A renormalized lower bound for a spin-½ chain with XYY, XX and Z terms

Each site n ∈ ℤ has a spin ½, with Pauli matrices Xₙ, Yₙ, Zₙ, and

H = Σₙ [XₙYₙ₊₁Yₙ₊₂ + 0.25 XₙXₙ₊₁ + 0.5 Zₙ].

Bound the ground-state energy per site, e, by consistent marginals that a matrix-product tensor compresses.

Bounds are rounded outwards (lower ones down, upper ones up). Gaps come from the printed numbers.

Take the matrix-product state with A(↑) = [[−1, −3], [3, −3]] and A(↓) = [[6, 0], [0, −1]]. On the entries 11, 12, 22 of a symmetric M, its transfer map M → ΣAMAᵀ is [[37, 6, 9], [−3, −12, 9], [9, −18, 10]], with leading eigenvalue 39.72. Contracting with the left and right fixed points [[0.766, 0.004], [0.004, 0.234]] and [[0.766, −0.004], [−0.004, 0.234]] (shown rounded) gives ⟨XₙYₙ₊₁Yₙ₊₂⟩ = −0.2904, ⟨XₙXₙ₊₁⟩ = −0.3353 and ⟨Zₙ⟩ = −0.6620, so e ≤ −0.7052. Bond dimension χ = 48 gives e ≤ −0.7797. The best product state found has −0.5786, which puts the correlation energy at about 0.2011. Gaps to −0.7797, in brackets below, are fractions of that.

Minimizing the energy over density matrices of a window whose left and right marginals agree gives e ≥ −1.131 on 3 sites (175%), −0.904 on 4 (62%), −0.797 on 5 (8.6%), −0.796 on 6 (8.1%) and −0.7827 on 7 (1.5%), the last in 2 s.

Beyond six sites, keep only ω = (1⊗W⊗1)ρ(1⊗W⊗1)ᵀ, of side 4χ², where W sends the inner spins to the product of their matrices: ↑↑ → [[−8, 12], [−12, 0]], ↑↓ → [[−6, 3], [18, 3]], ↓↑ → [[−6, −18], [−3, 3]], ↓↓ → [[36, 0], [0, 1]], and so on. If R and L multiply in one more spin's matrix on the right and on the left, the next length's ω′ ⪰ 0 has tr_right ω′ = (1⊗R)ω(1⊗R)ᵀ and tr_left ω′ = (L⊗1)ω(L⊗1)ᵀ. The true state meets all these conditions whatever the tensor, so each entry below is a lower bound on e. A column ends when it stalls, closes the gap or grows costly.

sites | side of ρ | the tensor above | a χ = 3 tensor with energy −0.7756 | a χ = 4 tensor with energy −0.7771
8 | 256 | −0.7880 (4.1%), 0.1 s | −0.7826 (1.4%), 0.4 s | −0.7820 (1.1%), 3 s
12 | 4096 | −0.7877 (4.0%), 0.2 s | −0.7821 (1.2%), 1 s | −0.7814 (0.85%), 11 s
16 | 65536 | −0.7877 (4.0%), 0.3 s | −0.7821 (1.2%), 3 s | −0.7814 (0.85%), 20 s

Compression leaves a gap of 0.0017 at best in this table, 1.8 times smaller than the 0.0030 of seven full sites. A random χ = 2 tensor gives −0.7872 (3.7%) on 12 sites, which beats the tensor above there. Altogether −0.7814 ≤ e ≤ −0.7797. The lower bound comes from the table's entry for 16 sites and χ = 4, and the upper from the state with χ = 48, by separate certificates that are not printed.

uncertified mean | optimum on 16 sites, χ = 4 | a trial state of large χ
XₙYₙ₊₁Yₙ₊₂ | −0.3957 | −0.3892
XₙXₙ₊₁ | −0.2922 | −0.2887
Zₙ | −0.6250 | −0.6366